The spectral gap from a supersymmetric partner

(a) On the line let W = x³/2 + x²/2 + x and H₋ = −d²/dx² + W² − W′. Bound the gap Δ above its ground state.
(b) As in (a), with W = x³/2 + x²/2 + 3x/2.

Bounds are rounded outwards (lower ones down, upper ones up). Percentages come from the rounded numbers as printed.

(a) With Q = d/dx + W, H₋ = Q†Q annihilates the normalizable exp(−∫W). QQ† has the same spectrum without that zero, so Δ is the lowest level of H = QQ† = −d²/dx² + V, with V = W² + W′. Here V = x⁶/4 + x⁵/2 + 5x⁴/4 + x³ + 5x²/2 + x + 1.

As H = H₋ + 2W′ and
  2W′ − 5/3 = 3x² + 2x + 1/3 = 3(x + 1/3)² ≥ 0
the Bakry–Émery bound is Δ ≥ 5/3 > 1.666.

For real w(x), integrating ‖ψ′ + wψ‖² by parts gives H = A†A + U, with A = d/dx + w and U = V + w′ − w². As A†A ≥ 0, Δ ≥ inf U, and a number lies under U if the difference can be written with no negative term.

With w = ax, U = x⁶/4 + x⁵/2 + 5x⁴/4 + x³ + (5/2 − a²)x² + x + a + 1, and inf U is largest near a = 1.25. For w = x,
  w′ = 1 and w² = x²
  U = x⁶/4 + x⁵/2 + 5x⁴/4 + x³ + 3x²/2 + x + 2
  U − 9/5 = (1/4)x⁴(x + 1)² + x²(x + 1/2)² + (5/4)(x + 2/5)² ≥ 0
so Δ ≥ 9/5 = 1.8.

With w = bx + a, U = x⁶/4 + x⁵/2 + 5x⁴/4 + x³ + (5/2 − b²)x² + (1 − 2ab)x − a² + b + 1, and inf U is largest near a = 0.376 and b = 1.66. For w = 13x/8 + 3/8,
  w′ = 13/8 and w² = 169x²/64 + 39x/32 + 9/64
  U = x⁶/4 + x⁵/2 + 5x⁴/4 + x³ − 9x²/64 − 7x/32 + 159/64
  U − 73/30 = (1/4)x⁴(x + 1)² + (x² + x/2 − 1/5)² + (3/320)(x − 1)² + 1/600 ≥ 0
so Δ ≥ 73/30 > 2.433.

No orthogonality is needed for an upper bound on the partner. Take ψ = φ = e^(−(x + 1/4)²), so that ψ′/φ = −2x − 1/2. Averaging over the normalized φ², x is Gaussian with mean −1/4 and variance 1/4, so ⟨x⟩ = −1/4, ⟨x²⟩ = 5/16, ⟨x³⟩ = −13/64, ⟨x⁴⟩ = 73/256, ⟨x⁵⟩ = −281/1024 and ⟨x⁶⟩ = 1741/4096. Then
  kinetic = ⟨4x² + 2x + 1/4⟩ = 5/4 − 1/2 + 1/4 = 1
  potential = ⟨x⁶/4 + x⁵/2 + 5x⁴/4 + x³ + 5x²/2 + x + 1⟩ = 1741/16384 − 281/2048 + 365/1024 − 13/64 + 25/32 − 1/4 + 1 = 27093/16384
and Δ ≤ 1 + 27093/16384 = 43477/16384 < 2.654.

So 2.433 ≤ Δ ≤ 2.654, a gap of 8.4% of Δ itself. Numerically (uncertified) Δ ≈ 2.6407. On the same scale the lower bounds 1.666, 1.800 and 2.433 miss it by 37%, 32% and 7.9%, and the upper by 0.50%.

(b) Here V = x⁶/4 + x⁵/2 + 7x⁴/4 + 3x³/2 + 15x²/4 + x + 3/2.

As H = H₋ + 2W′ and
  2W′ − 8/3 = 3x² + 2x + 1/3 = 3(x + 1/3)² ≥ 0
the Bakry–Émery bound is Δ ≥ 8/3 > 2.666.

With w = ax, U = x⁶/4 + x⁵/2 + 7x⁴/4 + 3x³/2 + (15/4 − a²)x² + x + a + 3/2, and inf U is largest near a = 1.60. For w = 3x/2,
  w′ = 3/2 and w² = 9x²/4
  U = x⁶/4 + x⁵/2 + 7x⁴/4 + 3x³/2 + 3x²/2 + x + 3
  U − 11/4 = (1/4)x⁴(x + 1)² + (x + 1/2)²(3x²/2 + 1) + x²/8 ≥ 0
so Δ ≥ 11/4 = 2.75.

With w = bx + a, U = x⁶/4 + x⁵/2 + 7x⁴/4 + 3x³/2 + (15/4 − b²)x² + (1 − 2ab)x − a² + b + 3/2, and inf U is largest near a = 0.325 and b = 1.99. For w = 39x/20 + 3/10,
  w′ = 39/20 and w² = 1521x²/400 + 117x/100 + 9/100
  U = x⁶/4 + x⁵/2 + 7x⁴/4 + 3x³/2 − 21x²/400 − 17x/100 + 84/25
  U − 82/25 = (1/4)x⁴(x + 1)² + (3/2)(x² + x/2 − 3/20)² + (9/400)(x + 11/9)² + 91/7200 ≥ 0
so Δ ≥ 82/25 = 3.28.

Take ψ = φ = e^(−5(x + 1/5)²/4), so that ψ′/φ = −5x/2 − 1/2. Averaging over the normalized φ², x is Gaussian with mean −1/5 and variance 1/5, so ⟨x⟩ = −1/5, ⟨x²⟩ = 6/25, ⟨x³⟩ = −16/125, ⟨x⁴⟩ = 106/625, ⟨x⁵⟩ = −426/3125 and ⟨x⁶⟩ = 3076/15625. Then
  kinetic = ⟨25x²/4 + 5x/2 + 1/4⟩ = 3/2 − 1/2 + 1/4 = 5/4
  potential = ⟨x⁶/4 + x⁵/2 + 7x⁴/4 + 3x³/2 + 15x²/4 + x + 3/2⟩ = 769/15625 − 213/3125 + 371/1250 − 24/125 + 9/10 − 1/5 + 3/2 = 71433/31250
and Δ ≤ 5/4 + 71433/31250 < 3.536.

So 3.280 ≤ Δ ≤ 3.536, a gap of 7.3% of Δ itself. Numerically (uncertified) Δ ≈ 3.5194. On the same scale the lower bounds 2.666, 2.750 and 3.280 miss it by 24%, 22% and 6.8%, and the upper by 0.47%.